Anticommutation bounds for the Kitaev–Ising model on a 10-site fragment of the square lattice

With Pauli matrices X, Y, Z on 10 sites, H is the sum of
ZᵢZⱼ + 2XᵢXⱼ on i–j = 1–3, 4–5, 7–8
ZᵢZⱼ + 2YᵢYⱼ on i–j = 2–4, 5–8, 9–10
3ZᵢZⱼ on i–j = 1–2, 3–4, 5–6, 7–9, 8–10
Bound its lowest eigenvalue E₀.

Bounds, including those on the stars' eigenvalues, are rounded outwards (lower ones down, upper ones up). Percentages come from the printed bounds.

The 17 terms alone give E₀ ≥ −6×1 − 6×2 − 5×3 = −33. If strings P anticommute in pairs, (Σ cP)² = Σ c². Split H into such groups, and add up their minima:
  2X₁X₃ + 3Z₁Z₂ ≥ −√13
  2X₄X₅ + 2Y₂Y₄ + 3Z₃Z₄ ≥ −√17
  2X₇X₈ + 2Y₅Y₈ + 3Z₈Z₁₀ ≥ −√17
  2Y₉Y₁₀ + 3Z₇Z₉ ≥ −√13
  the 7 terms left, one by one, ≥ −9
So E₀ ≥ −6×1 − 2×√13 − 2×√17 − 3 ≥ −24.458.

Halving some terms between two groups does better:
  2X₁X₃ + 3Z₁Z₂ ≥ −√13
  Z₄Z₅ + Y₂Y₄ ≥ −√2
  X₄X₅ + Y₂Y₄ + 3Z₃Z₄ ≥ −√11
  X₄X₅ + Y₅Y₈ + 3Z₅Z₆ ≥ −√11
  X₇X₈ + Z₅Z₈ ≥ −√2
  X₇X₈ + Y₅Y₈ + 3Z₈Z₁₀ ≥ −√11
  2Y₉Y₁₀ + 3Z₇Z₉ ≥ −√13
  the 4 terms left, one by one, ≥ −4
So E₀ ≥ −4×1 − 2×√13 − 2×√2 − 3×√11 ≥ −23.990.

Or split H into stars, each with half of each of one site's bonds. Their lowest eigenvalues are at least −2.303 for {1,2,3,7,9,10}, −2.95 for {4,5,8} and −1.5 for {6}, so E₀ ≥ −24.168.

From above, take a stabilizer state with Z₁Z₃ = Z₄Z₅ = Z₇Z₈ = Z₂Z₄ = Z₅Z₈ = Z₉Z₁₀ = Z₁Z₂ = Z₅Z₆ = Z₇Z₉ = −1. Then Z₃Z₄ = Z₁Z₃·Z₂Z₄·Z₁Z₂ = −1 and Z₈Z₁₀ = Z₇Z₈·Z₉Z₁₀·Z₇Z₉ = −1. The other 6 terms average 0, as each anticommutes with one of these (X₁X₃ with Z₁Z₂, X₄X₅ with Z₂Z₄, X₇X₈ with Z₅Z₈, Y₂Y₄ with Z₄Z₅, Y₅Y₈ with Z₄Z₅, Y₉Y₁₀ with Z₇Z₉). So E₀ ≤ −5×3 − 6×1 = −21.

Diagonalization certifies −22.97045 ≤ E₀ ≤ −22.97044. Relative to that upper bound, the groups are 4.4% off, the stars 5.2% and the stabilizer state 8.6%. A moment bound minimizes ⟨H⟩ requiring only ⟨O†O⟩ ≥ 0, for O in the span of 1 and:
  the 30 single Paulis (69 moments after symmetry): no gain over −33
  the 17 terms, knowing only which anticommute (Lovász): E₀ ≥ −23.679, 3.1% off
  the terms, with their true products (126 moments): E₀ ≥ −23.664, 3.0% off
  + all strings on a site or bond (375 moments, 0.1 s): E₀ ≥ −23.285, 1.4% off
  + products of touching terms (648 moments, 0.2 s): E₀ ≥ −22.982, 0.050% off
  + products of any two terms (1631 moments, 2 s): E₀ ≥ −22.97045, <0.001% off

Uncertified means of each type of term:
term | Lovász | last relaxation | a ground state
ZZ on 1–3, 4–5, 7–8 | −0.951 | −0.923 | −0.923
XX | −0.416 | −0.353 | −0.353
ZZ on 2–4, 5–8, 9–10 | −0.951 | −0.923 | −0.923
YY | −0.416 | −0.353 | −0.353
ZZ on 1–2, 3–4, 5–6, … | −0.865 | −0.880 | −0.880